Is there a bond in the 4fφu state of Li₂⁵⁺?

An electron in ℝ³ has H = −½Δ − 3/r_A − 3/r_B in atomic units, with A and B fixed R apart. In ξ = (r_A+r_B)/R and η = (r_B−r_A)/R, the level that becomes 4f in the united atom, 4fφu, has axial angular momentum m = 3, no node in ξ and no node in η. With its energy E(R), does W = E + 9/R have a well, or dip under its limit at infinite R?

Bounds are rounded outwards (lower ones down, upper ones up), with R²E rounded down, distances after "good to" up and chords' coefficients to the nearest. The percentage and the limit on t come from the printed numbers, and are rounded down.

At large R, 4fφu becomes the symmetric pair of n = 4 parabolic states with n₁ = 0, n₂ = 0, at −9/32. There W ≈ −9/32 + 6/R + 40/R³ (uncertified), which repels at long range through the charges 3 and 2 of the fragments.

With E = −2p²/R², 2r_Ar_B(H−E) is the sum of X = −∂(ξ²−1)∂ + 9/(ξ²−1) + p²(ξ²−1) − 6Rξ on ξ > 1 and Y = −∂(1−η²)∂ + 9/(1−η²) + p²(1−η²) on |η| < 1. X's lowest eigenvalue α and Y's lowest β grow with p and cancel at the level, so 4fφu lies above a trial energy exactly when α + β > 0 there. On Laguerre and Legendre series, X and Y are diagonal plus a sum of squares. Dropping the squares beyond a cut gives exact floors under α and β, and zeroing the coefficients beyond it gives ceilings. At R = 120, cuts at N Laguerre and L Legendre terms of the right parity give:
N | L | W ≥ | W ≤ | above −9/32?
2 | 8 | −0.4162 | −0.2170 | undecided
2 | 9 | −0.3181 | −0.2253 | undecided
2 | 10 | −0.2543 | −0.2292 | yes
2 | 11 | −0.2353 | −0.2307 | yes
2 | 12 | −0.2320 | −0.2311 | yes
2 | 13 | −0.2314 | −0.2312 | yes

By the virial theorem the product RE falls as R grows, with slope −⟨−½Δ⟩. So a floor under E at R keeps W ≥ −9/32 inwards as far as (RE + 9)/(−9/32). From R = 120:
E(120) ≥ −0.307, so RW ≥ 120×(−0.307) + 9 = −27.84, good to 99.
E(99) ≥ −0.312, so RW ≥ 99×(−0.312) + 9 = −21.888, good to 78.
E(78) ≥ −0.32, so RW ≥ 78×(−0.32) + 9 = −15.96, good to 57.
E(57) ≥ −0.334, so RW ≥ 57×(−0.334) + 9 = −10.038, good to 36.
E(36) ≥ −0.364, so RW ≥ 36×(−0.364) + 9 = −4.104, good to 15.
E(15) ≥ −0.479, so RW ≥ 15×(−0.479) + 9 = 1.815, which isn't negative.
These 6 steps (50 ms) prove W ≥ −9/32 for all R ≤ 120. They exclude neither a well above −9/32 nor one beyond 120. The 6/R alone would allow steps of 6/(9/32) ≈ 21.3; the first is 21, and the shortest but the last 21.

As the lowest level of its symmetry, 4fφu also has a concave R²E, since in lengths scaled by R it is the minimum of expectation values that are linear in R. So its chords are floors, and 3 of them (with coefficients shown rounded) do the same work:
0 to 20: R²E from 0 to −171.48, so W ≥ 0.426/R ≥ 0.02130
20 to 50: R²E from −171.48 to −852.48, so W ≥ 282.52/R² − 13.7/R ≥ −0.16609
50 to 120: R²E from −852.48 to −4409.7, so W ≥ 1688.39/R² − 41.8174/R ≥ −0.25893

At R = 120, E ≤ −0.30622 lies at least 0.0249 under −9/32, which is at least 33.2% of the repulsion 9/120. Multiplying both charges by t and dividing R by t multiplies E by t² and the repulsion by t³, so 4fφu would dip under its limit for t < 0.332.